Free energy of fully packed loops (the F model) on the square lattice

Each edge of the infinite square lattice is empty (0) or carries a bond (1). A vertex has Boltzmann weight 3 with two bonds in line; 2 with two bonds at a right angle; and is otherwise forbidden. Bound κ = lim Z^(1/N), where Z sums these weights on a rectangle of N vertices, with the outgoing edges free. The free energy per vertex is −kT ln κ.

Bounds are rounded outwards (lower ones down, upper ones up). Gaps and percentages come from the printed numbers.

Let λₙ and μₙ be the growth factors of Z per row on an open strip and on a cylinder, with rows of n vertices. Building Z column by column instead uses a matrix S that is symmetric, because the weights are mirror symmetric. Rayleigh's principle for S, with half of a strip as trial vector, gives κ^(n−m) ≥ λₙ/λₘ for even m < n, and tr Sⁿ gives κⁿ ≤ μₙ for even n (Calkin–Wilf).

Each growth factor is the top eigenvalue of a transfer matrix T, in which a row stands for the n edges that lead to the next. Rows equivalent under spatial symmetry or exchanging 0 with 1 form one class. Entry (i, j) sums the weights of all rows of class j that can follow one of class i. Rows that are forbidden, or that nothing can follow, are left out.

With no vertices a row is one free edge, so λ₀ = 2.
Strip of 1, on 0 alone: λ₁ = 7.
Strip of 2, on 00, 01: T = [17 12; 12 8], so λ₂ = (25 + 3√73)/2 ≈ 25.316.
Cylinder of 2, joined both ways round, on 00, 01: T = [17 0; 0 8], so μ₂ = 17.
Strip of 3, on 000, 001, 010: T = [43 60 12; 30 46 12; 12 24 16] has the characteristic factor x³ − 105x² + 1170x − 1120, so λ₃ ≈ 92.480.
Cylinder of 3, on 000, 001: T = [27 36; 12 24], so μ₃ = (51 + 3√193)/2 ≈ 46.339.
Strip of 4, on 0000, 0001, 0010, 0011, 0101, 0110: T = [113 156 48 72 0 72; 78 68 72 78 24 24; 24 72 68 24 24 24; 72 156 48 32 0 72; 0 48 48 0 32 0; 72 48 48 72 0 32] maps (29, 20, 12, 23, 5, 17) to (9853, 6808, 4032, 7744, 1696, 5824), so 4032/12 ≤ λ₄ ≤ 5824/17. Numerically, λ₄ ≈ 339.27.
Cylinder of 4, on 0000, 0001, 0011, 0101: T = [113 0 144 0; 0 140 0 0; 72 0 104 0; 0 0 0 32] has the characteristic factor x² − 217x + 1384, so μ₄ = (217 + 27√57)/2 ≈ 210.42.
Strip of 5, on 00000, 00001, 00010, 00011, 00100, 00101, 00110, 01001, 01010, 01110: T = [307 420 96 360 48 0 360 144 0 108; 210 244 108 282 72 48 252 120 0 48; 48 108 136 156 108 144 48 48 48 72; 180 282 156 274 72 48 228 144 0 108; 48 144 216 144 64 96 96 144 0 108; 0 48 144 48 48 136 0 48 48 72; 180 252 48 228 48 0 244 120 0 48; 72 120 48 144 72 48 120 112 0 0; 0 0 96 0 0 96 0 0 64 48; 108 96 144 216 108 144 96 0 48 64] maps (133, 95, 47, 98, 57, 23, 83, 46, 8, 58) to (166027, 118250, 58544, 121934, 71040, 28664, 103772, 57664, 10016, 72952), so 121934/98 ≤ λ₅ ≤ 72952/58. Numerically, λ₅ ≈ 1247.4.
Cylinder of 6, on 000000, 000001, 000011, 000101, 000111, 001001, 001011, 010101: T = [857 0 2808 0 0 432 0 0; 0 1064 0 0 612 0 576 0; 468 0 1820 0 0 432 0 0; 0 0 0 848 0 0 0 0; 0 1224 0 0 776 0 576 0; 144 0 864 0 0 416 0 0; 0 576 0 0 288 0 416 0; 0 0 0 0 0 0 0 128] has the characteristic factor x³ − 3093x² + 923772x − 18435968, so μ₆ ≈ 2760.8.

Each eigenvalue lies between a Rayleigh quotient and the largest ratio (Tv)ᵢ/vᵢ of a positive vector (Collatz–Wielandt), and what follows uses those enclosures unrounded, or the exact values. The table skips some odd n, takes the best m, and gives the least gap so far in ln κ over the estimated entropy, Δ ≈ 0.41 per vertex.
n | m | κ ≥ | κ ≤ | gap/Δ | time
1 | 0 | 3.5000 | – | – | <0.01 s
2 | 0 | 3.5578 | 4.1232 | 36% | <0.01 s
3 | 2 | 3.6530 | – | 30% | <0.01 s
4 | 2 | 3.6607 | 3.8087 | 9.7% | <0.01 s
5 | 4 | 3.6765 | – | 8.6% | <0.01 s
6 | 4 | 3.6789 | 3.7455 | 4.4% | <0.01 s
8 | 6 | 3.6851 | 3.7228 | 2.5% | <0.01 s
10 | 8 | 3.6879 | 3.7121 | 1.6% | <0.01 s
12 | 10 | 3.6894 | 3.7063 | 1.1% | 0.02 s
14 | 12 | 3.6903 | 3.7028 | 0.82% | 0.1 s
16 | 14 | 3.6909 | 3.7005 | 0.63% | 0.6 s

Parity matters here: μ₃^(1/3) = 3.592 is below κ.

Altogether 1.3058 ≤ ln κ ≤ 1.3085. Averaging each vertex weight independently, like Pauling, gives κ ≈ 4 × 14/16 = 3.5000, whose logarithm lies 13% of Δ below the lower bound.